Bounds on the magnetization curve of the spin-1 Heisenberg antiferromagnet on a 1/4-depleted square lattice, J = (1, 1, 1, 1/2)

Spins 1 sit on an infinite square lattice with 1/4 of its sites removed. Its 2D cell has twelve sites (A1 to A4, B1 to B8), and B5(−1,0) is B5 shifted by (−1,0) cells. Each cell's 20 bonds form four symmetry classes:
class 1, J₁ = 1: A1–B1, A1–B3, A2–B2, A2–B4, A3–B5, A3–B7, A4–B6, A4–B8 (making three-site paths)
class 2, J₂ = 1: B1–B2, B3–B7, B4–B6, B5–B8 (making dimers)
class 3, J₃ = 1: A1–A2, A1–A3, A2–A4, A3–A4 (making squares)
class 4, J₄ = 1/2: B1–B5(−1,0), B2–B8(−1,0), B3–B4(0,−1), B6–B7(0,1) (making dimers)
H = Σ J Sᵢ·Sⱼ − h Σ Sᶻᵢ counts each bond once, with ħ = 1. Bound the ground-state energy per site e at every h ≥ 0, and the field h* at which all spins become polarized.

Decimal bounds and ranges are rounded outwards (lower ends down, upper ends up). Gaps come from the rounded bounds.

Let c₁, c₂, c₃, c₄ be the mean of ⟨S·S⟩ over each class, and m that of ⟨Sᶻ⟩, which by site letter is m = (1/3)m(A) + (2/3)m(B). Then e = (2/3)c₁ + (1/3)c₂ + (1/3)c₃ + (1/6)c₄ − hm. A piece with total spin T has Tᶻ ≤ T, so any rising line under its levels, plotted against T, is an operator inequality in Tᶻ. Averaged over the piece's symmetry copies, it holds for these means in any state. S₁, S₂, … are a piece's spins as listed, and a sum of spins shares its letter with its quantum number.

The bond A1–B1 has levels −2, −1, 1 at T = 0, 1, 2, so c₁ ≥ max[−2, m(A) + m(B) − 2, 2m(A) + 2m(B) − 3].
The bond B1–B2 likewise gives c₂ ≥ max[−2, 2m(B) − 2, 4m(B) − 3].
The bond A1–A2 likewise gives c₃ ≥ max[−2, 2m(A) − 2, 4m(A) − 3].
The bond B1–B5(−1,0) likewise gives c₄ ≥ max[−2, 2m(B) − 2, 4m(B) − 3].
(a) On the square {A1, B2, A2, B1} (opposite corners first), K = S₁+S₂, L = S₃+S₄ and T = K+L give K·L = (1/2)T(T+1) − (1/2)L(L+1) − (1/2)K(K+1). Its lowest level for each T is −6, −5, −3, 0, 4 at T = 0, 1, 2, 3, 4, and Tᶻ averages to 2m(A) + 2m(B). So
  2c₁ + c₂ + c₃ ≥ max[−6, 2m(A) + 2m(B) − 6, 4m(A) + 4m(B) − 7, 6m(A) + 6m(B) − 9, 8m(A) + 8m(B) − 12].
(b) On the two-arm star {A1, B1, B3}, K = S₂+S₃ and T = S₁+K give S₁·K = (1/2)T(T+1) − (1/2)K(K+1) − 1. Its lowest level for each T is −2, −3, −1, 2 at T = 0, 1, 2, 3, and Tᶻ averages to m(A) + 2m(B). So
  2c₁ ≥ max[−3, 2m(A) + 4m(B) − 5, 3m(A) + 6m(B) − 7].
(c) The square {A1, A4, A2, A3} (opposite corners first) has the levels of (a), and Tᶻ averages to 4m(A). So
  4c₃ ≥ max[−6, 4m(A) − 6, 8m(A) − 7, 12m(A) − 9, 16m(A) − 12].
(d) The square {B1, B8(−1,0), B2, B5(−1,0)} (opposite corners first) has the levels of (a), and Tᶻ averages to 4m(B). So
  2c₂ + 2c₄ ≥ max[−6, 4m(B) − 6, 8m(B) − 7, 12m(B) − 9, 16m(B) − 12].

Minimizing e under these, with c₁ ≤ 1, c₂ ≤ 1, c₃ ≤ 1, c₄ ≤ 1, |m(A)| ≤ 1 and |m(B)| ≤ 1, gives a broken line:
h | optimal c₁, c₂, c₃, c₄ | optimal m(A), m(B) | e ≥
0 to 1 | −3/2, −3/2, −3/2, −3/2 | 0, 0 | −9/4
1 to 3/2 | −3/2, −1, −3/2, −3/2 | 0, 1/4 | −25/12 − (1/6)h
3/2 to 7/2 | −3/2, −1/2, −3/2, −1 | 0, 1/2 | −11/6 − (1/3)h
7/2 to 4 | −7/8, −1/4, −5/4, −1/8 | 1/4, 11/16 | −53/48 − (13/24)h
4 to 13/3 | −13/16, −1/4, −9/8, −1/8 | 5/16, 11/16 | −49/48 − (9/16)h
13/3 to 14/3 | −5/8, 0, −1, 0 | 3/8, 3/4 | −3/4 − (5/8)h
14/3 to 16/3 | −1/2, 1/6, −11/12, 1/6 | 5/12, 19/24 | −5/9 − (2/3)h
16/3 to 6 | −5/16, 1/4, −3/4, 1/4 | 1/2, 13/16 | −1/3 − (17/24)h
6 to 7 | 5/8, 1, 0, 1 | 3/4, 1 | 11/12 − (11/12)h
above 7 | 1, 1, 1, 1 | 1, 1 | 3/2 − h
As e is concave in h, and its slope is at least −1, only the corners need proof, each by a positive combination of the inequalities. For example:
  h = 0: e = (1/6)(2c₁ + c₂ + c₃) + (1/3)c₁ + (1/6)c₃ + (1/6)(c₂ + c₄) ≥ −1 − 1/2 − 1/4 − 1/2 = −9/4
  h = 13/3: e = (1/9)(c₂ − 4m(B)) + (1/18)(2c₁ + c₂ + c₃ − 6m(A) − 6m(B)) + (5/9)(c₁ − m(A) − 2m(B)) + (5/18)(c₃ − 2m(A)) + (1/6)(c₂ + c₄ − 6m(B)) ≥ −1/3 − 1/2 − 25/18 − 35/72 − 3/4 = −83/24
  h = 7: e = (2/3)(−m(B)) + (1/3)(c₂ − 4m(B)) + (1/3)(c₃ − 4m(A)) + (1/6)(c₄ − 4m(B)) + (1/3)(2c₁ − 3m(A) − 6m(B)) ≥ −2/3 − 1 − 1 − 1/2 − 7/3 = −11/2

Trial states give upper bounds. In the cone state the spins have azimuth 0° at A1, 180° at A2, 180° at A3, 0° at A4, 180° at B1, 0° at B2, 180° at B3, 0° at B4, 0° at B5, 180° at B6, 0° at B7, 180° at B8 in every cell, and one polar angle θ. So e ≤ −(3/2) sin²θ + (3/2) cos²θ − h cos θ, which is least at cos θ = (1/6)h, up to 1.
State 1 has each class-3 square at its lowest level with T = Tᶻ = 2, shared equally by its sites, and the other spins up: c₁ = 1/2, c₂ = 1, c₃ = −3/4, c₄ = 1 and m = 5/6, so e ≤ 7/12 − (5/6)h.
State 2 has each class-3 square at its lowest level with T = Tᶻ = 3, shared equally by its sites, and the other spins up: c₁ = 3/4, c₂ = 1, c₃ = 0, c₄ = 1 and m = 11/12, so e ≤ 1 − (11/12)h.
State 3 has all spins up: c₁ = 1, c₂ = 1, c₃ = 1, c₄ = 1 and m = 1, so e ≤ 3/2 − h.

The pieces are added one at a time below. Gaps are relative to 1.500, the size of the trial energy at h = 0. The last column is what the inequalities allow once e is at most the trial energy, before that is rounded.
h | e ≥ from bonds | with (a) | with (b) | with (c) | with (d) | e ≤ | gap | m over its saturated value
0 | −3.000 | −2.334 | −2.334 | −2.334 | −2.250 | −1.500 (cone) | 50% | ≤ 0.43
1 | −3.000 | −2.334 | −2.334 | −2.334 | −2.250 | −1.583 (cone) | 44% | ≤ 0.57
2 | −3.000 | −2.500 | −2.500 | −2.500 | −2.500 | −1.833 (cone) | 44% | ≤ 0.69
3 | −3.167 | −2.917 | −2.889 | −2.862 | −2.834 | −2.250 (cone) | 39% | ≤ 0.78
4 | −3.500 | −3.500 | −3.334 | −3.292 | −3.271 | −2.833 (cone) | 29% | 0.20 to 0.88
5 | −4.167 | −4.167 | −3.945 | −3.889 | −3.889 | −3.583 (state 1) | 20% | 0.38 to 0.96
6 | −4.834 | −4.834 | −4.667 | −4.584 | −4.584 | −4.500 (state 3) | 5.6% | 0.62 to 1.00

Above h = 7 the lower bound equals the polarized state's energy, so h* ≤ 7. The cone is lower than that state up to h = 6. Small tilts εu, with u = −3, 3, 3, −3, 1, −1, 1, −1, −1, 1, −1, 1 on A1, A2, A3, A4, B1, B2, B3, B4, B5, B6, B7, B8, do better. As Σ(uᵢ − uⱼ)² is 128, 16, 144 and 16 by class, they change a cell's energy by ε²/2 times hΣSᵢuᵢ² − ΣJSᵢSⱼ(uᵢ − uⱼ)² = 44h − 296, which is negative for h < 74/11. So 6.727 ≤ h* ≤ 7.000.